Intermediate Hamiltonians for the Tietz potential

In the continuum in three dimensions, H = −½∇² + V(r) in atomic units, with V(r) = −20/(r(1 + 2r)²). Bound the lowest level E with ℓ = 0 and with ℓ = 1, by splitting off a solvable Coulomb Hamiltonian H₀ and projecting the rest on N functions. Errors, in brackets, are relative to the binding energy.

Bounds are rounded outwards (lower ones down, upper ones up), and the Sturmians' κ and Z in the safe direction. Errors come from the printed numbers.

Write H = H₀ + W with W > 0. By Cauchy–Schwarz, W ≥ Σ|i⟩(B⁻¹)ᵢⱼ⟨j| for any N functions, where Bᵢⱼ = ⟨i|1/W|j⟩. Bazley takes H₀'s lowest eigenstates, so the levels are bounded below by those of an N×N matrix, but capped at the first level of H₀ that is left out. Ritz's upper bound uses ⟨i|W|j⟩ in place of B⁻¹. Integrals and eigenvalues are enclosed in interval arithmetic, and errors are measured from the middle of a validated node count's interval. The tables give that matrix's lowest eigenvalue, the cap, and the resulting bounds.

For ℓ = 0, −134.526017 < E < −134.526016, and the next level is between −9.857 and −9.856. The base potential −20/r leaves W = 80(1 + r)/(1 + 2r)². H₀'s levels begin −200, −50 and −200/9, and its first two reduced radial functions are r e^(−20r) and (1 − 10r)r e^(−10r). In the first, ⟨1/W⟩ ≈ 0.01539603, whose inverse 64.9518 replaces ⟨W⟩ ≈ 65.6871. For N = 2, with normalized functions, B ≈ [[0.01539603, −0.001122232], [−0.001122232, 0.02470025]] and B⁻¹ ≈ [[65.1676, 2.96083], [2.96083, 40.6199]].
N | matrix's lowest | cap | lower | Ritz | lower, next level
1 | −135.048 | −50 | −135.05 (0.39%) | −134.31 (0.16%) | −50.0 (407%)
2 | −134.902 | −200/9 | −134.91 (0.29%) | −134.42 (0.079%) | −22.3 (126%)
3 | −134.871 | −12.5 | −134.88 (0.26%) | −134.443 (0.062%) | −12.50 (27%)
4 | −134.859 | −8 | −134.86 (0.25%) | −134.449 (0.057%) | −9.99 (1.4%)
6 | −134.849 | −200/49 | −134.85 (0.24%) | −134.454 (0.054%) | −9.99 (1.4%)

Bound Coulomb states are not complete, but the Sturmians Sₙ, which are r e^(−κr) times Laguerre polynomials orthonormal in the weight 1/r, are. With a base −Z/r, they make H₀ + ½κ² diagonal, with entries κ(n + 1) − Z for n = 0, 1, …. Projecting W on Sₙ/r then proves E ≥ −½κ² if that diagonal plus B⁻¹ is positive, and no omitted entry is negative. Any Z ≥ 20 keeps W positive, and Z is taken about as large as the omitted entries allow. The Ritz column uses its own κ, at which −½κ² is its result. For N = 1, κ = 16.435 and Z = 32 give the entries −15.565 and 0.87, and B⁻¹ ≈ 15.56541 lifts the first to 0.00041. For N = 2, κ = 16.40337 and Z = 49 give the entries −32.59663, −16.19326 and 0.21011. Then B ≈ [[0.0305665912, 0.00192091039], [0.00192091039, 0.0286372538]], and the sum [[0.2573186, −2.203755], [−2.203755, 18.87411]] has determinant 0.00012.
N | κ | Z | lower | Sturmian Ritz | time
1 | 16.435 | 32 | −135.06 (0.40%) | −129.2 (4.0%) | 80 ms
2 | 16.40337 | 49 | −134.5353 (0.0069%) | −134.25 (0.21%) | 0.2 s
3 | 16.402839 | 65 | −134.52657 (0.00041%) | −134.510 (0.012%) | 0.4 s
From below, two Sturmians beat the best result with six bound states.

For ℓ = 1, −6.7223 < E < −6.7222. With the base −20/r, H₀'s levels begin −50, −200/9 and −12.5, and its first two reduced radial functions are r²e^(−10r) and (1 − 10r/3)r²e^(−20r/3). In the first, ⟨1/W⟩ ≈ 0.0225758, whose inverse 44.2952 replaces ⟨W⟩ ≈ 46.1098. For N = 2, with normalized functions, B ≈ [[0.02257583, −0.003805976], [−0.003805976, 0.03913171]] and B⁻¹ ≈ [[45.0336, 4.37999], [4.37999, 25.9807]].
N | matrix's lowest | cap | lower | Ritz
1 | −5.705 | −200/9 | −22.3 (232%) | −3.89 (42%)
2 | −6.7858 | −12.5 | −12.50 (86%) | −6.60 (1.8%)
3 | −6.7871 | −8 | −8.00 (19%) | −6.622 (1.5%)
4 | −6.7874 | −50/9 | −6.788 (0.98%) | −6.635 (1.3%)
6 | −6.7870 | −25/8 | −6.787 (0.96%) | −6.646 (1.1%)
The cap sets the lower bound on E at N = 1, 2 and 3.

With Sturmians, the entries are κ(n + 2) − Z. For N = 1, κ = 6.67 and Z = 20 give the entries −6.66 and 0.01, and B⁻¹ ≈ 10.4332 lifts the first to 3.8. For N = 2, κ = 5 and Z = 20 give the entries −10, −5 and 0. Then B ≈ [[0.0825695, 0.0196529], [0.0196529, 0.0834034]], and the sum [[2.83062, −3.02336], [−3.02336, 7.70233]] has determinant 13.
N | κ | Z | lower | Sturmian Ritz | time
1 | 6.67 | 20 | −22.3 (232%) | none found | 40 ms
2 | 5 | 20 | −12.50 (86%) | none found | 0.1 s
3 | 4 | 20 | −8.00 (19%) | −4.99 (26%) | 0.4 s
4 | 3.718 | 22.2 | −6.92 (2.9%) | −6.02 (10%) | 0.7 s
6 | 3.6726 | 29.3 | −6.744 (0.32%) | −6.59 (2.0%) | 0.7 s
From below, six Sturmians beat the best result with six bound states.